Sum-rule bounds on the polarizability of chlorine monofluoride

Chlorine monofluoride, ClF, has a bond of 1.64 Å, with z pointing from Cl to F. Ĥ is the Coulomb Hamiltonian of 10 electrons (16 more are frozen) in 10 orbitals: 2π⁴ 7σ² 3π⁴ of Hartree–Fock (RHF) in aug-cc-pVDZ, and the 5 virtual combinations spanning their coupled response to an electric field along z. Its rounded integrals define a finite-basis problem, not the continuum one. Energies are in Eh, with totals counted from E(RHF) = −558.860 Eh. The Fock levels are 2π −0.725 (87% on F), 7σ −0.699 (60% on F), 3π −0.497 (88% on Cl), v₁ 0.071 (66% on Cl), v₂ 0.411 and v₃ 0.676. Percentages are uncertified weights of orbitals on atoms and, below, of vectors in excitations i → a of the RHF determinant (only the largest are listed).

ψ is the lowest of 5068 ¹A₁ states (in C₂v). An excited state n, at ω above it, has strength s = |⟨n|Z|ψ⟩|², where Z sums the electrons' coordinates. Bound α_zz = 2Σs/ω in atomic units, from the sums m_k = Σsωᵏ, which are expectation values in ψ, and a sharp floor under ω. Bounds are rounded outwards. Widths are taken from the printed bounds; other table entries, intermediate steps and diagnostics use unrounded values.

Z takes ψ into 5067 excited ¹A₁ states, as 53% 7σ → v₁, 34% 3π → v₂ and 6.4% 2π → v₃. The lowest (67% 3π² → v₁²) has ω ≥ Δ = 0.391. Both ψ and Δ come from an untimed diagonalization, and are then verified. The sums are m₀ = 6.23909, m₁ = 3.88499, m₂ = 2.50121 and m₃ = 1.68764. Putting every ω at Δ gives Unsöld's α_zz ≤ 2m₀/Δ = 12.478/0.391 ≈ 32.0. The mean is a₁ = m₁/m₀ = 0.62269, so by convexity α_zz ≥ 12.478/0.62269 ≈ 20.03. With the variance b₁² = m₂/m₀ − a₁² ≈ 0.01316, the worst case is a 2×2 matrix with elements a₁, b₁ and a* that has one level at Δ. That needs a* = 0.391 + 0.01316/(0.62269 − 0.391) ≈ 0.4478, so α_zz ≤ 12.478/(0.62269 − 0.01316/0.4478) ≈ 21.04. From m₃ the true element is a₂ ≈ 0.9632, and 12.478/(0.62269 − 0.01316/0.9632) ≈ 20.48 is a lower bound again. In general the sums through m_2k fix k Lanczos steps, and α_zz = 2m₀/(a₁ − b₁²/(a₂ − b₂²/…)). As the derivatives of 1/ω alternate in sign, this is too low when cut off after a_k (Gauss), and too high when closed by the a* that puts a pole at Δ (Radau):
k | a_k | b_k | a* | α_zz ≥ | ≤ | width/middle
1 | 0.6227 | 0.1147 | 0.4478 | 20.03 | 21.04 | 4.9%
2 | 0.9632 | 0.5572 | 0.9935 | 20.48 | 20.72 | 1.2%
3 | 2.231 | 1.256 | 1.666 | 20.566 | 20.644 | 0.38%
4 | 3.425 | 1.522 | 1.707 | 20.591 | 20.619 | 0.14%
5 | 4.074 | 1.891 | 1.902 | 20.598 | 20.609 | 0.053%
6 | 4.912 | 2.046 | 1.782 | 20.6005 | 20.6040 | 0.017%

The 6 steps take 110 ms. At k = 2, Gauss puts the rounded strengths 5.707 at 0.588 and 0.532 at 0.998, and Radau 0.728 at 0.391, 5.464 at 0.646 and 0.047 at 1.543. The uncertified spectrum's main lines are 2.36 at 0.509 (86% 7σ → v₁), 1.67 at 0.662 (48% 3π → v₂) and 1.97 at 0.686 (40% 3π → v₂). Radau's pole at Δ gives 18% of its bound, but that level is dark. The upper side has 49% of the unrounded slack. The oscillator strengths sum to 2m₁ = 7.77, against 10 active electrons.

For comparison, coupled Hartree–Fock with all electrons and all of aug-cc-pVDZ gives α_zz = 22.0 (uncertified). At a frequency ν < 0.391, 2/ω becomes 1/(ω − ν) + 1/(ω + ν). At k = 6, the ν² coefficient of α_zz lies in [60.33, 60.62], and α_zz(ν) in:
ν | k = 1 | k = 2 | k = 6
0.12 | [20.8, 22.2] | [21.34, 21.71] | [21.5112, 21.5202]
0.23 | [23.2, 26.3] | [24.0, 25.2] | [24.447, 24.504]
0.35 | [29.2, 51.7] | [31.3, 42.8] | [32.9, 34.6]